Choosing moments to bound the energy of an acyclic C₁₁H₁₃ anion in the Hubbard model

The neutral parent is C₁₁H₁₃, with the SMILES [CH2]C=CC(=CC=C)C(=C)C=C. Its 11 carbons, numbered in that order, have one π orbital each, and the 10 bonds are 1–2–…–7, 8–9, 10–11, 4–8 and 8–10. The Hamiltonian is H = −t Σ hᵢⱼ + U Σ nᵢ↑nᵢ↓, where hᵢⱼ = Σσ (c†ᵢσ cⱼσ + h.c.) hops along a bond. Here t = 1 and U = 2, so energies are in units of t.

E₀ is the lowest energy of this finite lattice model with 12 π electrons. Which of 11 families of constraints raise a lower bound on it most?

Bounds are rounded outwards (lower ones down, upper ones up), and in the table of candidates, shares between 1.5% and 2% are rounded down. Unless stated otherwise, gaps and percentages come from the printed numbers.

The Hückel levels are ±2.165, ±1.528, ±1.414, ±0.854, ±0.501 and 0, so 12 free electrons close a shell below a gap of 0.501, at a total of −12.92. With the interaction, the best determinant found, which breaks spin symmetry with |n↑ − n↓| up to 0.47, gives E₀ ≤ −6.36946, and a Lanczos vector of spin 0 over 213,444 determinants gives E₀ ≤ −7.20767. Their difference, 0.83821, serves as the correlation energy.

A ground state makes the matrix ⟨A†B⟩ positive semidefinite for A, B in any list of operators, and has ⟨A†(Σnᵢ − 12)⟩ = 0, so the least ⟨H⟩ under these conditions is a lower bound. The first list has 1, cᵢσ, nᵢ, nᵢ↑nᵢ↓, cᵢ↑cᵢ↓, the spins Sᵢ and their adjoints. Averaging over spin rotations and the symmetry (1↔7, 2↔6, 3↔5) leaves 251 unknown moments, and the bound is −10.92274. No state has the optimal moments found. They make atom 8 empty, single and double with probabilities p₀ = 0.000, p₁ = 1.000 and p₂ = 0.000, for which Cauchy–Schwarz limits √(⟨h₄₈⟩² + ⟨h₈₉⟩² + ⟨h₈,₁₀⟩²) to √(8p₁)(√p₀ + √p₂) = 0.00, yet they have √(0.762² + 1.647² + 0.824²) = 1.99.

At atom 4 the equations of motion are
  [c₄↑, H] = −c₃↑ − c₅↑ − c₈↑ + 2n₄↓c₄↑,
  [n₄↓c₄↑, H] = 2n₄↓c₄↑ − (n₄↓c₃↑ − S⁻₄c₃↓ + c†₃↓c₄↑c₄↓) − (n₄↓c₅↑ − S⁻₄c₅↓ + c†₅↓c₄↑c₄↓) − (n₄↓c₈↑ − S⁻₄c₈↓ + c†₈↓c₄↑c₄↓).
They suggest some of these 11 candidates, each taken together with adjoints, spin-rotated images and i ↔ j:
- Hubbard operators: nᵢ↓cᵢ↑ on the 11 atoms
- bond hops: c†ᵢσ cⱼσ′ on the 10 bonds
- bond pairs: cᵢσ cⱼσ′ on the 10 bonds
- spin-dressed electrons: Sᶻᵢcⱼ↑ + S⁻ᵢcⱼ↓ on the 10 bonds
- charge-dressed electrons: nᵢcⱼ↑ on the 10 bonds
- electron triples: cᵢ↑cᵢ↓cⱼ↑ on the 10 bonds
- spin-dressed Hubbard operators: Sᶻᵢ(nⱼ↓ − ½)cⱼ↑ + S⁻ᵢ(nⱼ↑ − ½)cⱼ↓ on the 10 bonds
- distant spin dressings: Sᶻᵢcₖ↑ + S⁻ᵢcₖ↓ on the 11 pairs i, k two bonds apart
- distant pair dressings: c†ₖ↓cᵢ↑cᵢ↓ on the 11 pairs i, k two bonds apart
- two-site density matrices: ρ ⪰ 0 on the 10 bonds
- three-site density matrices: ρ ⪰ 0 on the 11 connected triples

Each round tries every candidate left. The table gives the share of the remaining gap that it closes, and the best is kept. A row ends when its family is kept. We stop after six rounds. Figures for sets whose bounds aren't printed use unrounded values.

candidate | round 1 | round 2 | round 3 | round 4 | round 5 | round 6
Hubbard operators | 85%
bond hops | 81% | 10% | 9% | 2% | 1.8% | 1%
bond pairs | 40% | 0% | 0% | 4% | 1.8% | 0%
spin-dressed electrons | 0% | 56%
charge-dressed electrons | 52% | 20% | 18% | 15% | 18% | 17%
electron triples | 0% | 0% | 0% | 1% | 0.1% | 0%
spin-dressed Hubbard operators | 0% | 12% | 31% | 23% | 38%
distant spin dressings | 0% | 41% | 49% | 44%
distant pair dressings | 1% | 10% | 12% | 10% | 7% | 9%
two-site density matrices | 44% | 6% | 4% | 0% | 0% | 0%
three-site density matrices | 78% | 54% | 51%

round | added | moments | largest block | seconds for the kept set | E₀ ≥ | gap/correlation energy
1 | Hubbard operators | 350 | 16 | 0.08 | −7.76397 | 66%
2 | spin-dressed electrons | 652 | 30 | 0.3 | −7.45349 | 29%
3 | three-site density matrices | 1086 | 30 | 1.0 | −7.32782 | 14%
4 | distant spin dressings | 1563 | 45 | 2.3 | −7.27555 | 8.1%
5 | spin-dressed Hubbard operators | 2075 | 59 | 4.5 | −7.25005 | 5.1%
6 | charge-dressed electrons | 2741 | 73 | 6.4 | −7.24301 | 4.2%

The spin-dressed electrons work together with the Hubbard operators: they raise the bound by under 0.001 in round 1, but by 0.31048 in round 2. Once the Hubbard operators are in, the gain from bond hops falls from 3.003 to 0.057. Leaving one family out of the final set multiplies its gap by 4.5 (Hubbard operators), 2.8 (spin-dressed electrons), 1.89 (three-site density matrices), 2.3 (distant spin dressings), 1.58 (spin-dressed Hubbard operators) and 1.20 (charge-dressed electrons).

Here are some uncertified moments of the optima found, beside the symmetry-averaged trial state's. Spin correlations are left out where the energy needn't fix them yet.

moment | round 1 | round 2 | round 6 | trial state
⟨n₁⟩ | 1.098 | 1.116 | 1.148 | 1.154
⟨n₂⟩ | 1.083 | 1.079 | 1.071 | 1.071
⟨n₃⟩ | 1.116 | 1.157 | 1.192 | 1.204
⟨n₄⟩ | 1.086 | 1.096 | 1.093 | 1.089
⟨n₈⟩ | 1.082 | 1.051 | 1.021 | 1.011
⟨n₁↑n₁↓⟩ | 0.163 | 0.197 | 0.233 | 0.241
⟨n₂↑n₂↓⟩ | 0.216 | 0.216 | 0.218 | 0.220
⟨n₃↑n₃↓⟩ | 0.195 | 0.249 | 0.292 | 0.305
⟨n₄↑n₄↓⟩ | 0.211 | 0.236 | 0.247 | 0.247
⟨n₈↑n₈↓⟩ | 0.216 | 0.205 | 0.194 | 0.188
⟨h₁₂⟩ | 1.460 | 1.452 | 1.475 | 1.491
⟨h₂₃⟩ | 1.107 | 1.108 | 1.073 | 1.061
⟨h₃₄⟩ | 1.091 | 1.105 | 1.140 | 1.148
⟨h₄₈⟩ | 0.807 | 0.815 | 0.771 | 0.741
⟨h₈₉⟩ | 1.375 | 1.384 | 1.476 | 1.510
⟨S₁·S₂⟩ | – | −0.349 | −0.346 | −0.349
⟨S₂·S₃⟩ | – | −0.197 | −0.164 | −0.154
⟨S₃·S₄⟩ | – | −0.188 | −0.178 | −0.176
⟨S₄·S₈⟩ | – | −0.114 | −0.082 | −0.073

The mean occupations per one-electron orbital, each rounded on its own, are:

level | round 1 | round 2 | round 6 | trial state
−2.165 | 1.998 | 1.972 | 1.967 | 1.966
−1.528 | 1.978 | 1.951 | 1.944 | 1.943
−1.414 | 1.963 | 1.955 | 1.948 | 1.948
−0.854 | 1.920 | 1.906 | 1.916 | 1.915
−0.501 | 1.834 | 1.851 | 1.865 | 1.870
0.000 | 1.386 | 1.650 | 1.837 | 1.895
0.501 | 0.510 | 0.405 | 0.238 | 0.171
0.854 | 0.229 | 0.141 | 0.112 | 0.116
1.414 | 0.079 | 0.073 | 0.070 | 0.070
1.528 | 0.069 | 0.060 | 0.062 | 0.064
2.165 | 0.033 | 0.036 | 0.041 | 0.042

With the multipliers checked in interval arithmetic, the families kept give −7.24301 ≤ E₀ ≤ −7.20767. For other values of U, here is the bracket with the first list and Hubbard operators, and the share of it that one more family closes.

U | 1 | 4 | 8 | 16
E₀ ≤ | −9.844 | −3.000 | 3.060 | 12.395
E₀ ≥ | −10.046 | −4.105 | 1.543 | 10.749
bond hops | 6% | 9% | 4% | 2%
bond pairs | 0% | 0% | 0% | 0%
spin-dressed electrons | 60% | 51% | 52% | 55%
charge-dressed electrons | 29% | 18% | 24% | 38%
electron triples | 0% | 0% | 0% | 0%
spin-dressed Hubbard operators | 14% | 12% | 17% | 30%
distant spin dressings | 50% | 35% | 30% | 27%
distant pair dressings | 16% | 6% | 3% | 2%
two-site density matrices | 4% | 12% | 32% | 58%
three-site density matrices | 49% | 58% | 68% | 81%